Deep tunnelling of CD₃ in 1-bromo-1-fluoroethane

The CD₃ group of 1-bromo-1-fluoroethane (SMILES CC(F)Br) turns about its C–C bond. In cm⁻¹, on 2π-periodic functions,

H = −2.75 d²/dφ² + V, V = 1389(1 − cos 3φ)/2 + 3(1 − cos 6φ)/2.

V was fitted to MP2/def2-TZVPP energies along a relaxed scan, and F = 2.75 comes from the reduced moment of inertia; the rounded numbers define H.

The ground state, of energy E₀, has period 2π/3. The lowest level whose state gains a phase exp(2πi/3) over that angle lies higher by δ. Bound δ without subtracting two energies. All claims are about this model, not about experiment.

Bounds on E₀, δ and the integrals M and R are rounded outwards (lower ones down, upper ones up), but the tabulated q± and ψ± to the nearest. Ratios, percentages and bounds on δ come from the printed numbers.

Put θ = 3φ, let ψ be the ground state, and write M = ∫ψ² dθ and R = ∫ψ⁻² dθ over one period. Write the other state as fψ, with f(θ + 2π) = exp(2πi/3)f(θ). Then δ = min 24.75∫ψ²|f′|²/∫ψ²|f|². Over any period f changes by √3|f|, so by Cauchy–Schwarz 3|f|² ≤ R∫ψ²|f′|², and δ ≥ 74.25/(MR). Since 4·3 < 1389, V rises all the way from θ = 0 to π, and ψ falls. Now try f = 1 + (exp(2πi/3) − 1)t, with t(θ) = R⁻¹∫₀^θ ψ⁻². It has |f|² = 1 − 3t(1 − t), and ψ²t ≤ θ/R up to π, so ∫ψ²|f|² ≥ M − 3π²/R and δ ≤ 74.25/(MR − 3π²).

A rough E₀ is enough. With c = cos θ, exp(3.63c) has local energy 371.3717 − 604.6575c + 323.1283c² ≥ 88.5, which is Barta's lower bound. The state cos^14(θ/2) has ⟨c⟩ = 14/15 and energy 24.75·14²/108 + 1389/30 + 3·29/(15·16) ≈ 44.92 + 46.30 + 0.36. So 88.5 ≤ E₀ ≤ 91.6.

Start at the barrier top with ψ = 1, ψ′ = 0, and follow ψ″ = qψ, q = (V − E₀)/24.75, into the well. By Sturm's comparison a larger q makes ψ larger. On 8 steps of 22.5°, use q₊ = (max V − 88.5)/24.75 or q₋ = (min V − 91.6)/24.75, with values of ψ± at each step's end:

θ | V | q₋ | q₊ | ψ₋ | ψ₊
180° to 157.5° | 1389.0 to 1336.6 | 50.30 | 52.55 | 8.13 | 8.64
157.5° to 135° | 1336.6 to 1187.1 | 44.26 | 50.43 | 114 | 142
135° to 112.5° | 1187.1 to 962.8 | 35.20 | 44.39 | 1240 | 2000
112.5° to 90° | 962.8 to 697.5 | 24.48 | 35.33 | 9530 | 21900
90° to 67.5° | 697.5 to 431.3 | 13.72 | 24.61 | 47400 | 168000
67.5° to 45° | 431.3 to 204.9 | 4.578 | 13.85 | 144000 | 843000
45° to 22.5° | 204.9 to 53.3 | −1.547 | 4.704 | 255000 | 2570000
22.5° to 0° | 53.3 to 0.0 | −3.701 | −1.422 | held | 4630000

The first entries are cosh(7.092π/8) and cosh(7.249π/8). ψ₋ is held constant from the step on which it would turn down, since the true ψ keeps rising. Integrating exactly, M ≤ 2∫ψ₊² ≤ 1.33×10¹³ and R ≤ 2∫ψ₋⁻² ≤ 0.2821, which already proves δ ≥ 1.97×10⁻¹¹ cm⁻¹. The table refines the steps, and its starred rows use 91.493 ≤ E₀ ≤ 91.494, from 15 plane waves and a Schur complement.

steps | M | R | δ | upper/lower | time
8 | [9.21×10¹⁰, 1.33×10¹³] | [0.2759, 0.2821] | [1.97×10⁻¹¹, 2.93×10⁻⁹] | 150 | 2 ms
20 | [4.51×10¹¹, 3.41×10¹²] | [0.2760, 0.2775] | [7.84×10⁻¹¹, 5.97×10⁻¹⁰] | 7.6 | 2 ms
100 | [9.98×10¹¹, 1.60×10¹²] | [0.27618, 0.27669] | [1.67×10⁻¹⁰, 2.70×10⁻¹⁰] | 1.62 | 9 ms
500 | [1.16×10¹², 1.37×10¹²] | [0.27624, 0.27661] | [1.95×10⁻¹⁰, 2.32×10⁻¹⁰] | 1.19 | 40 ms
2500 | [1.20×10¹², 1.33×10¹²] | [0.27625, 0.27660] | [2.01×10⁻¹⁰, 2.24×10⁻¹⁰] | 1.11 | 200 ms
2500* | [1.206×10¹², 1.226×10¹²] | [0.2765742, 0.2765808] | [2.189×10⁻¹⁰, 2.227×10⁻¹⁰] | 1.017 | 200 ms
20000* | [1.2144×10¹², 1.2169×10¹²] | [0.27657703, 0.27657795] | [2.2060×10⁻¹⁰, 2.2107×10⁻¹⁰] | 1.0021 | 1.5 s

At 2500 steps the rough E₀ accounts for 84% of ln(upper/lower). In the end E₀ is known to 0.001 cm⁻¹ and δ to 4.7×10⁻¹³, or 0.21% of itself; subtraction would need both levels to 15 digits (uncertified, it gives 2.2083×10⁻¹⁰). Half a tunnelling period of the CD₃ group in 1-bromo-1-fluoroethane is about 0.076 s. Mathieu's deep-well formula 148.5·√(2/π)·s^(3/4)·exp(−4√s), with s = 1389/24.75 ≈ 56.1212 and the term 3(1 − cos 6φ)/2 ignored, gives 2.35×10⁻¹⁰, or 1.07 times the lower bound.

Gaps and ratios use the printed bounds unless stated. Intermediate decimals and uncertified values are each rounded from full precision. The final bounds are the row with 20000 steps, and the worked staircase is the first row.